Weighted cluster bounds for the Hubbard model on the cubic lattice of linked octahedra at n = 1

Spin-½ electrons move on an infinite three-dimensional lattice with sites A, B, C, D, E and F in each cell. Each cell's bonds, with the far end's cell offset in brackets, are of two types:
  α: A–B, A–C, A–E, A–F, B–C, B–D, B–F, C–D, C–E, D–E, D–F, E–F
  β: A–D(1,0,0), B–E(0,1,0), C–F(0,0,1)
Each site has five bonds.

  H = −Σ_bonds t T_ij + Σ_sites U d_i,

with T_ij = Σ_σ (c†_iσ c_jσ + h.c.), n_i = n_i↑ + n_i↓ and d_i = n_i↑ n_i↓. Here t = 1 and U = 2. There is n = 1 electron per site, and e is the ground-state energy per site. How well do clusters of 2 to 9 sites, and stars, bound e from below?

Bounds are rounded outwards (lower ones down, upper ones up), and levels are rounded down unless marked “about”. Unless stated otherwise, gaps and percentages come from the printed numbers.

Single bonds. Sharing each site's terms equally among its bonds writes H as a sum of two-site operators h.
  α, 12 per cell: h = −T_12 + 0.4(d_1 + d_2). Its covalent and even ionic singlets form [[0, −2], [−2, 0.4]]. With N = 0 to 4 electrons the lowest levels are 0, −1, 0.2 − 0.2√101 ≥ −1.8100, −0.6 and 0.8.
  β, 3 per cell: the same h as α.
The minima add, so e ≥ [12 × (−1.81) + 3 × (−1.81)]/6 = −4.5250.

Stars. Give each site its own terms, with μ = 1, and half of each of its bonds. Its neighbours then enter through a single orbital 2, with hopping ½√(Σt²).
  Σt² = 5 × 1², so h = −√1.25 T_12 + 2 d_1 − n_1, with lowest levels 0, −0.5 − 0.5√6 ≥ −1.7248, −0.5 − 0.5√21 ≥ −2.7913, −0.5 − 0.5√6 ≥ −1.7248 and 0 for N = 0 to 4.
So e ≥ [6 × (−2.7913) + 1 × 6]/6 = −1.7913.

Upper bounds come from trial states. Uncorrelated sites, filled at random so as to minimize just the on-site terms, have energy 0. A Hartree–Fock state with no appreciable local spins and about equal densities on all sites gives e ≤ −1.2589. Separate rods holding 13/15 of the bonds, in matrix-product states of bond dimension 50, give e ≤ −1.0459. A gap is the distance from a lower bound to −1.2589, relative to the energy 1.2589 gained over the uncorrelated sites.

Anderson's clusters. Averaging a ground state over the lattice's symmetries keeps its energy and gives equivalent terms equal means. All sites are equivalent. So if a cluster operator h has the same total coefficient, for each type of term, as one cell of H − μ Σ n_i, then 6e − 6μ = ⟨h⟩, which is at least the lowest level λ of h over all sectors of particle number and Sᶻ. Each bound has its own best μ, and a cluster's means refer to a mixture of the lowest states of h with the right density. The table gives the lower bound on e when each total is shared equally, and when the shares are optimized. Sites are named by position, so B100 is site B of cell (1,0,0).
row | sites | shape | bonds | largest sector | equal weights | optimized | gap | seconds
(a) | A000 B000 E010 | path | 1α 1β | 9 | −3.7869 | −3.6522 | 190% | 0.1
(b) | A000 B000 C000 F001 | triangle, one dangling site | 3α 1β | 36 | −2.5425 | −2.1662 | 72% | <0.1
(c) | A000 B000 C000 D000 F001 | two triangles, one dangling site | 5α 1β | 100 | −2.1297 | −1.9071 | 51% | 0.1
(d) | A000 B000 C000 D000 E000 F001 | four triangles, one dangling site | 8α 1β | 400 | −1.8669 | −1.6449 | 31% | 0.3
(e) | A000 B000 C000 D000 E000 F000 F001 | eight triangles, one dangling site | 12α 1β | 1225 | −1.7427 | −1.5955 | 27% | 0.9
(f) | A000 B000 C000 D000 E000 F000 F001 E010 | eight triangles, two dangling sites | 12α 2β | 4900 | −1.6688 | −1.5646 | 24% | 4
(g) | A000 B000 C000 D000 E000 F000 A001 B001 F001 | nine triangles | 15α 1β | 15876 | −1.8275 | −1.5797 | 25% | 31
With equal weights (g) loses to some smaller cluster. Optimized, (d) with 6 sites beats every equal-weight row.

Number the sites as listed, from 1. Row (a) has bonds α 12, β 23. Its optimized weights, at μ = 1, round to
  h = −12 T_12 − 3 T_23 + 4.2 d_1 + 7.81 d_2 − 0.01 d_3 − 2.1 n_1 − 3.91 n_2 + 0.01 n_3.
With 0, 1, 2, … electrons the lowest levels are about 0.00, −15.36, −27.916, −27.914, −27.907, −15.35, 0.00. The proved minimum gives e ≥ [−27.9162 + 1 × 6]/6 = −3.6527. A separate certificate, not shown, has less rounded coefficients, and its own minimum over all particle numbers gives −3.6522.

Row (c) has bonds α 12 13 23 24 34, β 35. Its optimized weights, at μ = 1.22, round to
  h = −2.67(T_12 + T_24)/2 − 5.95(T_13 + T_34)/2 − 3.38 T_23 − 3 T_35 + 1.62(d_1 + d_4)/2 + 1.87 d_2 + 7.52 d_3 + 0.99 d_5 − (n_1 + n_4)/2 − 2.08 n_2 − 4.65 n_3 + 0.41 n_5.
The levels are about 0.00, −9.85, −17.81, −18.35, −18.752, −18.764, −18.756, −17.32, −15.50, −10.16, −2.64. The proved minimum gives e ≥ [−18.7636 + 1.22 × 6]/6 ≥ −1.9073. A separate certificate with less rounded coefficients gives −1.9071.

Row (d) has bonds α 12 13 15 23 24 34 35 45, β 36. Its optimized weights, at μ = 1.01, round to
  h = −3.57(T_12 + T_15 + T_24 + T_45)/4 − 8.43(T_13 + T_23 + T_34 + T_35)/4 − 3 T_36 + 1.96(d_1 + d_2 + d_4 + d_5)/4 + 9.08 d_3 + 0.96 d_6 − 1.33(n_1 + n_2 + n_4 + n_5)/4 − 5.11 n_3 + 0.38 n_6.
The levels are about 0.00, −8.77, −14.95, −15.38, −15.65, −15.930, −15.932, −15.927, −15.889, −14.08, −12.16, −7.54, −0.12. The proved minimum gives e ≥ [−15.9322 + 1.01 × 6]/6 ≥ −1.6454. A separate certificate with less rounded coefficients gives −1.6449.

Row (f) has bonds α 12 13 15 16 23 24 26 34 35 45 46 56, β 28 37. In its certificate, at μ = 1.44, h is the sum over rows of the coefficient times the average of the operators.
operators | equal share | mean at equal shares (uncertified) | optimized coefficient, rounded
T_ij on α bonds, total −12:
  T_12, T_13, T_24, T_34 | 1/3 | 0.46 | −5.14
  T_15, T_16, T_45, T_46 | 1/3 | 0.77 | −2.32
  T_23 | 1/12 | 0.40 | −1.78
  T_26, T_35 | 1/6 | 0.52 | −2.19
  T_56 | 1/12 | 1.12 | −0.57
d_i, total 12:
  d_1, d_4 | 1/4 | 0.37 | 1.48
  d_2, d_3 | 1/4 | 0.19 | 7.61
  d_5, d_6 | 1/4 | 0.11 | 1.33
  d_7, d_8 | 1/4 | 0.19 | 1.58
n_i, total −8.64:
  n_1, n_4 | 1/4 | 1.29 | −0.9
  n_2, n_3 | 1/4 | 0.96 | −5.05
  n_5, n_6 | 1/4 | 0.75 | −1.49
  n_7, n_8 | 1/4 | 0.99 | −1.2
The terms that leave no choice add −3(T_28 + T_37)/2.
The levels are about 0.00, −6.35, −11.99, −13.93, −15.58, −16.68, −17.67, −18.023, −18.029, −18.016, −17.85, −17.41, −16.90, −14.79, −12.50, −9.27, −5.28. The proved minimum gives e ≥ [−18.0288 + 1.44 × 6]/6 = −1.5648. A separate certificate with less rounded coefficients gives −1.5646. Equal weights let ⟨T_56⟩ exceed ⟨T_23⟩ by 0.72, and the optimum brings both to about 0.62.

Reweighting (f) gains 0.1042, or 25% of its gap at equal weights. By the unrounded bounds of separate runs, reweighting only T_ij gives 71% of that gain, only n_i gives 38% and only d_i gives 35%. Reweighting all but T_ij gives 44%, all but n_i gives 81% and all but d_i gives 83%.

The gap 0.3057 of (f) splits among the terms of H by the difference of their uncertified means:
term | coefficient per site | mean in the bound | in the best trial state | part of the gap
T_ij on α bonds | −2 | 0.6184 | 0.5938 | 0.0492
T_ij on β bonds | −0.5 | 1.4617 | 1.1429 | 0.1594
d_i | 2 | 0.2015 | 0.2500 | 0.0970
These approximate parts add up to 0.3056.

Result: −1.5646 ≤ e ≤ −1.2589, a gap of 24%. The lower bound comes from the separate certificate for row (f).